Boundary terms in a cluster bound for the periodic Anderson model on the triangular lattice at n = 6/5

Spin-½ electrons move on an infinite two-dimensional lattice. Each site i also has a second orbital, labelled i′. The bond vectors, in the lattice basis, are (1,0), (0,1), (1,1). Each site has six bonds.

  H = −Σ_bonds t T_ij + Σ_sites [U₂ d_i′ − v T_ii′],

with T_ij = Σ_σ (c†_iσ c_jσ + h.c.), n_i = n_i↑ + n_i↓ and d_i = n_i↑ n_i↓. Here t = 1, U₂ = 4 and v = 1. There are n = 6/5 electrons per site, and e is the ground-state energy per site.

Take the cluster 00 01 10, with sites numbered 1 to 3 in that order. Sites are named by position, so 10 is the site at (1,0). Which equalities between the means of equivalent operators raise its lower bound on e most, starting from equal weights?

Bounds are rounded outwards (lower ones down, upper ones up), and a tiny safety margin can shift even round values. Gaps and percentages come from the printed numbers.

Averaging a ground state over the lattice's symmetries keeps its energy and gives equivalent terms equal means. So if a cluster operator h has the same total coefficient, for each type of term, as one cell of H − μ Σ (n_i + n_i′), then e − 1.2μ = ⟨h⟩, which is at least the lowest level λ of h over all sectors of particle number and Sᶻ. Each bound has its own best μ, and a cluster's means refer to a mixture of the lowest states of h with the right density. The cluster has the bonds 12 13. Equal weights give
  h = −(1/3)(T_11′ + T_22′ + T_33′) − 1.5(T_12 + T_13) + (4/3)(d_1′ + d_2′ + d_3′) − μ[(1/3)(n_1 + n_1′ + n_2 + n_2′ + n_3 + n_3′)],
and e ≥ −4.8382 at μ ≈ −0.81. The largest sector has 400 states. Some of the means that should agree are (uncertified)
  T_11′ 0.300, T_22′ 0.901;
  n_1 0.980, n_2 0.934;
  n_1′ 0.023, n_2′ 0.364.

Upper bounds come from trial states. Uncorrelated sites, filled at random so as to minimize just the on-site terms, have energy about −1.1208. A Hartree–Fock state in a quadrupled cell (local spins up to 0.14 per orbital, hardly any net spin) gives e ≤ −2.5825. Separate strips holding 11/15 of the bonds, in matrix-product states of bond dimension 50, give e ≤ −2.3049. A gap is the distance from a lower bound to −2.5825, relative to the energy −1.1208 + 2.5825 = 1.4617 gained over the uncorrelated sites.

If operators F and G are equivalent in the lattice, a multiple of F − G may be added to h, and the best one forces ⟨F⟩ = ⟨G⟩. Below, operators are averaged over the permutations generated by (2 3). We write S_i for the spin at i and X_ij = Σ_σ (c†_iσ c_jσ + h.c.) n_i,−σ. For the five types of operator whose means disagree most, among simple ones on up to three orbitals, imposing just the most violated relation gives
  n_1 T_22′ − n_2 T_11′, with mean 0.612: e ≥ −4.6688;
  T_22′ − T_11′, with mean 0.601: e ≥ −4.6764;
  n_2′ T_12 − n_1′ T_12, with mean 0.454: e ≥ −4.7688;
  n_2′ − n_1′, with mean 0.341: e ≥ −4.7644;
  n_1 n_2′ − n_1′ n_2, with mean 0.337: e ≥ −4.7746.
Each step below makes such trials and keeps the best, reoptimizing all coefficients. An arrow is a translation, and ~ another symmetry.
step | F | G | their sites | ⟨F⟩, ⟨G⟩ before | both after | lower bound | its rise as a share of the starting gap
1 | n_1 T_22′ | n_2 T_11′ | 00 01 ~ 01 00 | 0.819, 0.207 | 0.587 | −4.6688 | 7.5%
2 | n_1 T_1′2 | n_2 T_12′ | 00 01 ~ 01 00 | 0.192, −0.094 | 0.051 | −4.6202 | 2.2%
3 | T_22′ | T_11′ | 01 → 00 | 0.699, 0.508 | 0.605 | −4.5889 | 1.4%
4 | n_1′ | n_2′ | 00 → 01 | 0.433, 0.148 | 0.229 | −4.5675 | 0.9%
5 | T_1′2 | T_12′ | 00 01 ~ 00 01 | 0.260, 0.193 | 0.208 | −4.5588 | 0.4%
6 | n_1 | n_2 | 00 → 01 | 0.991, 0.906 | 0.975 | −4.5510 | 0.3%
7 | X_1′1 | X_2′2 | 00 → 01 | 0.043, 0.013 | 0.032 | −4.5479 | 0.1%
8 | n_1 n_2 n_2′ | n_1 n_1′ n_2 | 00 01 ~ 00 01 | 0.141, 0.108 | 0.132 | −4.5474 | 0.02%
9 | n_2 S_1·S_1′ | n_1 S_2·S_2′ | 01 00 ~ 00 01 | −0.019, −0.035 | −0.019 | −4.5472 | 0.01%

At step 3 the largest mismatch, 0.272 between Y_22′ and Y_11′ (with Y_ij = Σ_σ (c†_iσ c_jσ + h.c.)(n_i,−σ − n_j,−σ)²), would have gained 0.0158, against 0.0313 for the one kept. Steps 1, 2, 5, 7, 8 and 9 bring in operators that h did not contain. Rounded to three decimals, which removes step 2, the final certificate, at μ = −0.302, adds to h
  −0.017(n_1 T_22′ − n_2 T_11′) + 0.654(T_22′ − T_11′) + 0.149(n_1′ − n_2′) + 0.435(T_1′2 − T_12′) + 0.192(n_1 − n_2) + 0.225(X_1′1 − X_2′2) + 0.019(n_1 n_2 n_2′ − n_1 n_1′ n_2) + 0.02(n_2 S_1·S_1′ − n_1 S_2·S_2′).
With 0, 1, 2, … electrons the lowest levels are about 0.00, −2.10, −4.185, −4.185, −4.185, −4.185, −4.147, −4.08, −3.08, −1.69, −0.30, 2.47, 5.21. The proved minimum gives e ≥ −4.1849 − 0.302 × 1.2 = −4.5473. A separate certificate, not shown, has less rounded coefficients, and its own minimum over all particle numbers gives −4.5472.

Optimizing the weights of H's terms imposes 4 relations and gives −4.6542. Whole families (on any orbitals, primed or not), with P_ij = c†_i↑ c†_i↓ c_j↓ c_j↑ + h.c., S_ij = ½ c†_i σ c_j + h.c. (σ being the Pauli matrices) and R_kij = c†_k↑ c†_k↓ (c_i↓ c_j↑ + c_j↓ c_i↑) + h.c., add to that:
family | more relations | lower bound | share of that gap closed
+ T_ij | 1 | −4.5476 | 5.1%
+ n_k T_ij | 6 | −4.5609 | 4.5%
+ S_k·S_ij | 6 | −4.5750 | 3.8%
+ Y_ij | 2 | −4.5942 | 2.9%
+ d_k T_ij | 6 | −4.6008 | 2.6%
+ X_ij | 6 | −4.6023 | 2.5%
+ R_kij | 6 | −4.6091 | 2.2%
+ n_k S_i·S_j | 6 | −4.6259 | 1.4%
+ S_i·S_j | 2 | −4.6481 | 0.3%
+ d_k S_i·S_j | 6 | −4.6516 | 0.1%
+ n_i d_j | 6 | −4.6529 | 0.1%
+ P_ij | 2 | −4.6531 | 0.1%
+ the families on up to two orbitals together | 24 | −4.5469 | 5.2%
+ the families on up to three orbitals together | 62 | −4.5458 | 5.2%
The first eight families' largest mismatches at the optimized weights are T_1′2 0.422 against T_12′ 0.051; n_1 T_1′2 0.193 against n_2 T_12′ −0.179; S_1·S_22′ −0.013 against S_2·S_11′ −0.106; Y_1′2 0.228 against Y_12′ 0.026; d_1 T_1′2 −0.011 against d_2 T_12′ −0.096; X_21′ 0.223 against X_12′ 0.025; R_211′ 0.141 against R_122′ 0.017; n_1′ S_1·S_2 −0.016 against n_2′ S_1·S_2 −0.031.
The families d_i d_j, n_k n_i n_j, n_i n_j and d_i, with seven relations in all, gain next to nothing alone and have no row. The last row took 1 s from a warm start, and the nine chosen relations reach 99.5% of its gain over their starting point.

The gap 1.9633 of the best bound splits among the terms of H by the difference of their uncertified means:
term | coefficient per site | mean in the bound | in the best trial state | part of the gap
d_i′ | 4 | 0.002 | 0.013 | 0.044
T_ii′ | −1 | 0.554 | 0.807 | −0.253
T_ij | −3 | 1.333 | 0.609 | 2.172

Result: −4.5458 ≤ e ≤ −2.5825, a gap of 134%. The lower bound comes from adding the families on up to three orbitals together, by a separate certificate that is not shown.